Free energy of the five-state Potts antiferromagnet on the CdSO₄ net

The infinite CdSO₄ net has sites A and B in each cell (x,y,z). The bonds are A–A(0,1,0), A–B, A–B(0,0,−1), B–B(1,0,0) and their translates, where a bare letter means cell 0. Each site has one of the colours a, b, c, d, e, and δᵢⱼ is 1 for equal colours and 0 otherwise. The Boltzmann weight has a factor (1/3)^δᵢⱼ for each bond. Z sums these weights on a box of N sites with free boundaries. Bound p = lim (ln Z)/N, which is −βf per site.

Bounds are rounded outwards (lower ones down, upper ones up). Gaps and percentages come from the printed numbers, unless stated otherwise.

The best product state found is uniform. By Gibbs–Bogoliubov, p is at least any state's entropy plus its mean log weight, here ln 5 + (2/5) ln(1/3), so p ≥ 1.1699.

Order the sites by z, then y, then x, then letter, and write the weight as a product of one factor W per site, which depends on that site and on a few earlier ones, its shield. Summing over the last site turns its W into a number R(shield), and so on backwards, so each site multiplies Z by between min R and max R. Moving a positive factor from some sites in one W to their translates in another leaves p unchanged, and can make R more even. Each site is numbered 0, and its shield 1, 2, … is the first k of its list.
A: A(0,−1,0), B(0,0,−1), B(−1,0,0), B(0,1,−1), B(0,2,−1), B(0,−1,0), A(1,−1,0), B(1,0,−1)
B: A, B(−1,0,0), B(0,−1,0), A(1,−1,0), B(1,0,−1), B(1,−1,0), B(1,1,−1), B(0,−2,0)
Shield states are listed up to permuting the colours.

With nothing moved, only the sites that interact with site 0 matter.
A: W = (1/3)^(δ₀₁ + δ₀₂), so R(aa) = 1/9 + 4 = 37/9, R(ab) = 2×1/3 + 3 = 11/3.
B: W = (1/3)^(δ₀₁ + δ₀₂), so R(aa) = 1/9 + 4 = 37/9, R(ab) = 2×1/3 + 3 = 11/3.
Hence 11/3 × 11/3 ≤ e^(2p) ≤ 37/9 × 37/9, and 1.299 ≤ p ≤ 1.414.

At k = 3, move factors from 1,2 of B to 0,3 of A.
A: W = (1/3)^(δ₀₁ + δ₀₂) · (9/8)^δ₀₃, so R(aaa) = 1/8 + 4 = 33/8, R(aab) = 1/9 + 9/8 + 3 = 305/72, R(aba) = R(abb) = 3/8 + 1/3 + 3 = 89/24, R(abc) = 2×1/3 + 9/8 + 2 = 91/24.
B: W = (1/3)^(δ₀₁ + δ₀₂) · (8/9)^δ₁₂, so R(aaa) = R(aab) = 8/81 + 4×8/9 = 296/81, R(aba) = R(abb) = R(abc) = 2×1/3 + 3 = 11/3.
Hence 89/24 × 296/81 ≤ e^(2p) ≤ 305/72 × 11/3, and 1.303 ≤ p ≤ 1.372.

At k = 4, move factors from 1,2 of A to 0,4 of A and 1,2 of B to 0,3 of A.
A: W = (1/3)^(δ₀₁ + δ₀₂) · (21/19)^(δ₀₄ − δ₁₂) · (28/25)^δ₀₃, so R(aaaa) = 3.743, R(aaab) = 3.827, R(aaba) = 3.839, R(aabb) = 0.1005 + 1.1200 + 3×0.9048 ≈ 3.935, R(aabc) = 3.923, R(abaa) = R(abbb) = 3.746, R(abab) = R(abba) = 0.3733 + 0.3684 + 3 ≈ 3.742, R(abac) = R(abbc) = 3.812, R(abca) = R(abcb) = 3.822, R(abcc) = 3.905, R(abcd) = 3.892.
B: W = (1/3)^(δ₀₁ + δ₀₂) · (25/28)^δ₁₂, so R(aaaa) = R(aaab) = R(aaba) = R(aabb) = R(aabc) = 25/252 + 4×25/28 = 925/252, and otherwise R = 11/3.
Hence, rounding outwards, 3.741 × 11/3 ≤ e^(2p) ≤ 3.935 × 925/252, and 1.309 ≤ p ≤ 1.336.

At k = 5, move factors from 1,2 of A to 0,4 of A; 1,4 of A to 0,5 of A; 1,3 of A to 4,0 of B; 2,3 of A to 5,0 of B; 2,4 of A to 3,0 of B and 1,2 of B to 0,3 of A.
A: W = (1/3)^(δ₀₁ + δ₀₂) · (9/8)^(δ₀₄ − δ₁₂) · (48/49)^(δ₀₅ − δ₁₄) · (73/72)^δ₁₃ · (81/80)^δ₂₃ · (52/51)^δ₂₄ · (46/41)^δ₀₃. The 52 sums run from R(aabcc) = 0.09877 + 0.99729 + 0.97959 + 2×0.88889 ≈ 3.853 to R(aaaaa) = 0.130 + 4×0.950 = 3.930.
B: W = (1/3)^(δ₀₁ + δ₀₂) · (72/73)^δ₀₄ · (80/81)^δ₀₅ · (51/52)^δ₀₃ · (41/46)^δ₁₂. The 52 sums run from R(abcde) = 2×0.333 + 0.981 + 0.986 + 0.988 = 3.621 to R(aaaaa) = 0.0946 + 4×0.8913 ≈ 3.660.
Hence, rounding outwards, 3.853 × 3.621 ≤ e^(2p) ≤ 3.930 × 3.660, and 1.317 ≤ p ≤ 1.334.

Next, arbitrary moved factors are optimized for each side separately, the lower one by a local search. The upper bound is then the Markov entropy decomposition, which replaces the entropy per site by that of a site given its shield. The upper bound's optimization stalled at k = 8. Gaps are relative to Δ = p − 1.1700, the gain over uniformly random states, which is 0.154 at the midpoint of the best bounds.
k | shield states | p ≥ | p ≤ | gap/Δ | time
2 | 4 | 1.299 | 1.414 | 75% | 0.07 s
3 | 10 | 1.304 | 1.372 | 44% | 0.08 s
4 | 30 | 1.309 | 1.331 | 14% | 0.1 s
5 | 104 | 1.3203 | 1.3292 | 5.8% | 0.1 s
6 | 404 | 1.3208 | 1.3272 | 4.2% | 0.3 s
7 | 1,710 | 1.3211 | 1.3268 | 3.7% | 0.8 s
8 | 7,690 | 1.3216 | 1.3268 | 3.4% | 7 s

Adding B(0,1,−1) for A and A(1,−1,0) for B at k = 4 divides the gap by 3.1. The Bethe approximation, 1.3232, is not excluded by the bounds. At k = 6, the upper bound is 1.414 with nothing moved, no better with one-site factors, 1.3286 with pairs and 1.3272 with triples, as with all factors. Leaving one site that doesn't interact with site 0 out of a k = 6 shield raises the unrounded upper bound by these shares of Δ: for A, B(−1,0,0) 28%, B(0,1,−1) 28%, B(0,2,−1) 0.38%, B(0,−1,0) 1.2%; for B, B(0,−1,0) 1.7%, A(1,−1,0) 0.60%, B(1,0,−1) 0.94%, B(1,−1,0) 1.3%.

The local distribution that attains the k = 7 upper bound has, uncertified, ⟨δᵢⱼ⟩ = 0.073, against 0.200 in the product state. With the weight (1/3)^(δᵢⱼ) changed to w^(δᵢⱼ), w = 1/6 gives p ≤ 1.2527 and w = 2/3 gives p ≤ 1.4716. As p is convex in ln w, with slope 2⟨δᵢⱼ⟩, chords to p ≥ 1.3216 prove 0.049 ≤ ⟨δᵢⱼ⟩ ≤ 0.109, averaged over bonds. For the entropy s = p − 2⟨δᵢⱼ⟩ ln(1/3) that means 1.42 ≤ s ≤ 1.57, out of ln 5 = 1.609.